Order of two Bloch levels at Γ in a body-centred tetragonal lattice with space group I4₁/a

A particle in the infinite continuum has H = −∇² + V, with

V = 0.4 C₁ − 0.2 C₂
C₁ = cos x cos z + sin y sin z
C₂ = sin(2x − y) sin 3z − cos(x + 2y) cos 3z

The coordinates are the phases bᵢ·r of the conventional cell's reciprocal basis, so ∇² = ∂x² + ∂y² + 0.25∂z², with energies in units of ħ²b₁²/2m. Reciprocal vectors G = (h, j, l) have integer entries with h + j + l even, and |G|² = h² + j² + 0.25l².

At Bloch vector k = (0, 0, 0), sector A is even under (x, y, z) → (−x, −y, −z), and odd under (−y + π/2, x + π/2, −z + π/2). Sector B is even under (y + 3π/2, −x + π/2, −z + π/2), and odd under (−x, −y, −z). Bound their lowest levels, E_A and E_B, and Δ = E_B − E_A.

Bounds are rounded outwards (lower ones down, upper ones up), and each term in a sum's upper bound is rounded up. Percentages, and bounds on Δ for this V, come from the printed numbers.

Term by term V ≥ −(0.4×2 + 0.2×2) = −1.2, and subdividing the cell proves V ≥ v = −0.849.

Sector A has symmetrized waves of kinetic energy 1, 1.25, 3, …, of which five are needed.

function | kinetic energy t | mean square
f₁ = cos 2z | 1 | 1/2
f₂ = cos x cos z − sin y sin z | 1.25 | 1/2
f₃ = cos x cos 3z + sin y sin 3z | 3.25 | 1/2
f₄ = sin(2x − y) sin z − cos(x + 2y) cos z | 5.25 | 1/2
f₅ = sin(2x − y) sin 5z − cos(x + 2y) cos 5z | 11.25 | 1/2

C₁f₁ = (1/2) f₂ + (1/2) f₃
C₂f₁ = (1/2) f₄ + (1/2) f₅
Vf₁ = 0.2 f₂ + 0.2 f₃ − 0.1 f₄ − 0.1 f₅

So f₁ has energy θ = 1, and squared couplings (after normalization) w₂ = 0.2² = 0.04, w₃ = 0.2² = 0.04, w₄ = 0.1² = 0.01 and w₅ = 0.1² = 0.01. W = V − v is nonnegative with mean 0.849 in f₁, so Cauchy–Schwarz gives W ≥ |Wf₁⟩⟨Wf₁|/⟨f₁, Wf₁⟩ (Aronszajn). This rank-one term lifts the lowest level of −∇² + v from 0.151 to at least E, for any E between that and the next level, 0.401, at which Σ w/(t + v − E) ≤ 0.849²/(E − 0.151) − 0.849. At E = 0.38 the left side is 0.04/0.021 + 0.04/2.021 + 0.01/4.021 + 0.01/10.021 ≤ 1.905 + 0.020 + 0.003 + 0.001 = 1.929 and the right is at least 2.298, so E_A ≥ 0.38. V averages 0 in f₂, so f₁ + u f₂ has energy (1 + 0.4 u + 1.25 u²)/(1 + u²), and u = −0.55 gives E_A ≤ 0.89.

Sector B starts at t = 1, 1.25, 2, …, of which five are needed.

function | t | mean square
g₁ = sin 2z | 1 | 1/2
g₂ = cos x sin z + sin y cos z | 1.25 | 1/2
g₃ = cos x sin 3z − sin y cos 3z | 3.25 | 1/2
g₄ = sin(2x − y) cos z + cos(x + 2y) sin z | 5.25 | 1/2
g₅ = sin(2x − y) cos 5z + cos(x + 2y) sin 5z | 11.25 | 1/2

C₁g₁ = (1/2) g₂ + (1/2) g₃
C₂g₁ = (1/2) g₄ − (1/2) g₅
Vg₁ = 0.2 g₂ + 0.2 g₃ − 0.1 g₄ + 0.1 g₅

Here θ = 1, and w₂ = 0.2² = 0.04, w₃ = 0.2² = 0.04, w₄ = 0.1² = 0.01 and w₅ = 0.1² = 0.01. Now W has mean 0.849, and E = 0.38 lies between 0.151 and 0.401. The sum is 0.04/0.021 + 0.04/2.021 + 0.01/4.021 + 0.01/10.021 ≤ 1.905 + 0.020 + 0.003 + 0.001 = 1.929, against 0.849²/0.229 − 0.849 ≥ 2.298, so E_B ≥ 0.38. V averages 0 in g₂, so g₁ + u g₂ has energy (1 + 0.4 u + 1.25 u²)/(1 + u²), and u = −0.55 gives E_B ≤ 0.89.

So far −0.51 ≤ Δ ≤ 0.51, which leaves the order open. Now let P project on a sector's n functions of least kinetic energy, listed above or not. Ritz's upper bound ignores the rest. Schur's lower bound keeps the couplings to them, but lowers V to −0.849 among them. Aronszajn's lowers W = V + 0.849 ≥ 0 to WP(PWP)⁻¹PW, and also bounds the second level, which Temple's inequality needs.

sector | n | Ritz (upper) | Schur | Aronszajn | Temple | (upper − best lower)/splitting | time
A | 1 | 1.00 | 0.33 | 0.38 | −2.20 | 3166% | 5 ms
A | 3 | 0.889 | 0.863 | 0.864 | 0.767 | 128% | 5 ms
A | 8 | 0.8721 | 0.8704 | 0.8704 | 0.8451 | 8.7% | 5 ms
A | 20 | 0.87149 | 0.87054 | 0.87055 | 0.85239 | 4.8% | 7 ms
A | 44 | 0.87061598 | 0.87061541 | 0.87061541 | 0.87059303 | 0.0029% | 11 ms
A | 98 | 0.87061545 | 0.87061543 | 0.87061543 | 0.87061495 | 0.00010% | 26 ms
B | 1 | 1.00 | 0.33 | 0.38 | −2.20 | 3166% | 5 ms
B | 3 | 0.871 | 0.843 | 0.844 | 0.717 | 138% | 5 ms
B | 8 | 0.8527 | 0.8508 | 0.8509 | 0.8204 | 9.2% | 5 ms
B | 18 | 0.85196 | 0.85096 | 0.85097 | 0.82870 | 5.1% | 6 ms
B | 40 | 0.8510337 | 0.8510318 | 0.8510318 | 0.8509560 | 0.0097% | 10 ms
B | 89 | 0.85103197 | 0.85103195 | 0.85103195 | 0.85103129 | 0.00010% | 24 ms

Hence −0.01958350 ≤ Δ ≤ −0.01958346, and B is lower. Among all the levels at this k (uncertified), E_A is band 3 and E_B is band 2.

First-order perturbation theory gives Δ = 0, missing the splitting. Second order gives 1 − 0.04/0.25 − 0.04/2.25 − 0.01/4.25 − 0.01/10.25 ≈ 0.819 for A, which is provably too low, by about 264% of |Δ|. For B it gives 1 − 0.04/0.25 − 0.04/2.25 − 0.01/4.25 − 0.01/10.25 ≈ 0.819, which is provably too low, by about 164% of |Δ|.

With λV in place of V, second order predicts Δ ≈ 0 at every λ.

λ | certified Δ
−1 | [−0.0196, −0.0195]
0.25 | [−0.000191, −0.000190]
0.5 | [−0.00236, −0.00235]
1 | [−0.0196, −0.0195]
2 | [−0.1000, −0.0999]
4 | [−0.340, −0.339]